Certified bond orders and spin correlations of benzocyclooctatetraene in the Pariser–Parr–Pople model

The molecule is C₁₂H₁₀, with the SMILES C1=CC=Cc2ccccc2C=C1. Its 12 carbons, numbered in that order, have one π orbital each, and the 13 bonds are 1–2–…–12, 1–12 and 5–10. The Hamiltonian is H = −t Σ hᵢⱼ + U Σ nᵢ↑nᵢ↓ + Σ Vᵢⱼ(nᵢ − 1)(nⱼ − 1), where hᵢⱼ = Σσ (c†ᵢσ cⱼσ + h.c.) hops along a bond. Here t = 2.4 eV and U = 11.26 eV. The geometry is idealized as flat, with bonds of 1.4 Å and regular rings. The last sum has each pair of atoms once. At r Å apart, Vᵢⱼ is Ohno's form U/√(1 + (Ur/14.4)²) rounded to 0.01 eV, which at the shortest distances gives 7.59 eV at 1.40 Å, 5.62 eV at 2.22 Å and 5.25 eV at 2.425 Å.

Consider the lowest state of this finite lattice model with 12 π electrons and total spin S = Sᶻ = 0, or the equal mixture if there are several. We bound its expectation values of 11 local operators X, such as h₃₄, n₄↑n₄↓ and S₃·S₄. A bond's order is ⟨hᵢⱼ⟩/2.

Bounds are rounded outwards (lower ones down, upper ones up, after a tiny safety margin that can shift even round values). Ratios and percentages come from the printed numbers.

The Hückel levels are ±5.479, ±4.205, ±3.633, ±3.003, ±2.199 and ±0.346 eV, so 12 free electrons close a shell below a gap of 0.692 eV. Atom by atom, the frontier orbitals are (0.35, 0.35, −0.30, −0.39, 0.24, 0.18, −0.21, −0.21, 0.18, 0.24, −0.39, −0.30) at −0.346 eV and (0.35, −0.35, −0.30, 0.39, 0.24, −0.18, −0.21, 0.21, 0.18, −0.24, −0.39, 0.30) at 0.346 eV. A Lanczos vector of spin 0 over 853,776 determinants shows that the lowest singlet has ⟨H⟩ ≤ −27.2586 eV, against −25.5746 eV for the best determinant found, a correlation energy of 1.6840 eV. So that singlet's ⟨X⟩ lies between the least and greatest values over all moments that obey its ceiling on ⟨H⟩, make ⟨A†B⟩ a positive semidefinite matrix, and have ⟨A†Z⟩ = 0 for Z = Σnᵢ − 12 and the total Sᶻ and S⁺. They are also invariant under spin rotations, particle–hole conjugation and the symmetry (1↔2, 3↔12, 4↔11, 5↔10, 6↔9, 7↔8). A and B run over 1, cᵢσ, nᵢ, nᵢ↑nᵢ↓, cᵢ↑cᵢ↓ and the spins Sᵢ and the families below, together with adjoints, spin-rotated images and i ↔ j.

level | added | moments | ⟨H⟩ ≥ | room under the ceiling | room/correlation energy | seconds for all X
1 | nᵢ↓cᵢ↑ on the 12 atoms | 222 | −32.9660 | 5.7074 | 339% | 1.5
2 | c†ᵢσ cⱼσ′ and cᵢσ cⱼσ′ on the 13 bonds | 521 | −29.6825 | 2.4239 | 144% | 5.4
3 | Sᶻᵢcⱼ↑ + S⁻ᵢcⱼ↓ on the 13 bonds; nᵢcⱼ↑ on the 13 bonds; c†ⱼ↓cᵢ↑cᵢ↓ on the 13 bonds | 1484 | −28.5275 | 1.2689 | 75% | 48
4 | stationarity conditions, ⟨[H, A†B]⟩ = 0, true of any eigenstate, for A and B of the form cᵢ↑ or nᵢ↓cᵢ↑ | 1550 | −28.5275 | 1.2689 | 75% | 57

Each end of each interval on ⟨X⟩ has its own verified certificate.

X | free electrons | level 1 | level 2 | level 3 | level 4 | symmetry-averaged trial state
h₁₂ | 1.599 | [−1.35, 2.01] | [−0.18, 1.99] | [0.278, 1.921] | [0.278, 1.921] | 1.518
h₁,₁₂ | 0.883 | [−0.54, 2.01] | [0.11, 1.90] | [0.297, 1.742] | [0.297, 1.742] | 0.800
h₃₄ | 1.649 | [−0.44, 2.01] | [0.30, 1.93] | [0.549, 1.858] | [0.549, 1.858] | 1.565
h₄₅ | 0.732 | [−0.57, 1.99] | [0.10, 1.77] | [0.251, 1.589] | [0.251, 1.589] | 0.659
h₅₆ | 1.313 | [−0.44, 2.00] | [0.20, 1.81] | [0.443, 1.681] | [0.443, 1.681] | 1.247
h₃₄ − h₄₅ | 0.917 | [−2.13, 2.35] | [−1.27, 1.67] | [−0.901, 1.491] | [−0.901, 1.491] | 0.906
n₄↑n₄↓ | 0.250 | [0.00, 0.49] | [0.03, 0.40] | [0.070, 0.321] | [0.070, 0.321] | 0.170
n₅↑n₅↓ | 0.250 | [0.01, 0.48] | [0.05, 0.40] | [0.097, 0.339] | [0.097, 0.339] | 0.206
S₁·S₁₁ | 0.000 | [−0.71, 0.71] | [−0.37, 0.47] | [−0.280, 0.357] | [−0.280, 0.357] | 0.057
S₃·S₄ | −0.255 | [−0.73, 0.73] | [−0.62, 0.16] | [−0.543, 0.006] | [−0.543, 0.006] | −0.379
S₄·S₅ | −0.050 | [−0.71, 0.71] | [−0.55, 0.21] | [−0.433, 0.084] | [−0.433, 0.084] | −0.078

No level proves that bond 3–4 has a higher order than 4–5, that the interaction lowers ⟨n₄↑n₄↓⟩, that the interaction lowers ⟨S₃·S₄⟩, that the spins on atoms 1 and 11 are ferromagnetically correlated or that the interaction lowers ⟨n₅↑n₅↓⟩, as in the trial state. Subtracting level 4's intervals of h₃₄ and h₄₅ would give [−1.040, 1.607], 1.11 times as wide as bounding the difference itself. Stationarity narrows no interval at these digits.

A worse trial state raises the ceiling. At level 3 the interval for h₄₅ then grows like this:

ceiling raised by | room | interval | width/√room
0 | 1.2689 | [0.251, 1.589] | 1.2
1 | 2.2689 | [0.013, 1.763] | 1.2
4 | 5.2689 | [−0.492, 1.972] | 1.1
20 | 21.2689 | [−1.872, 2.001] | 0.84

From the first row to the third, the width goes as the room to the power 0.43.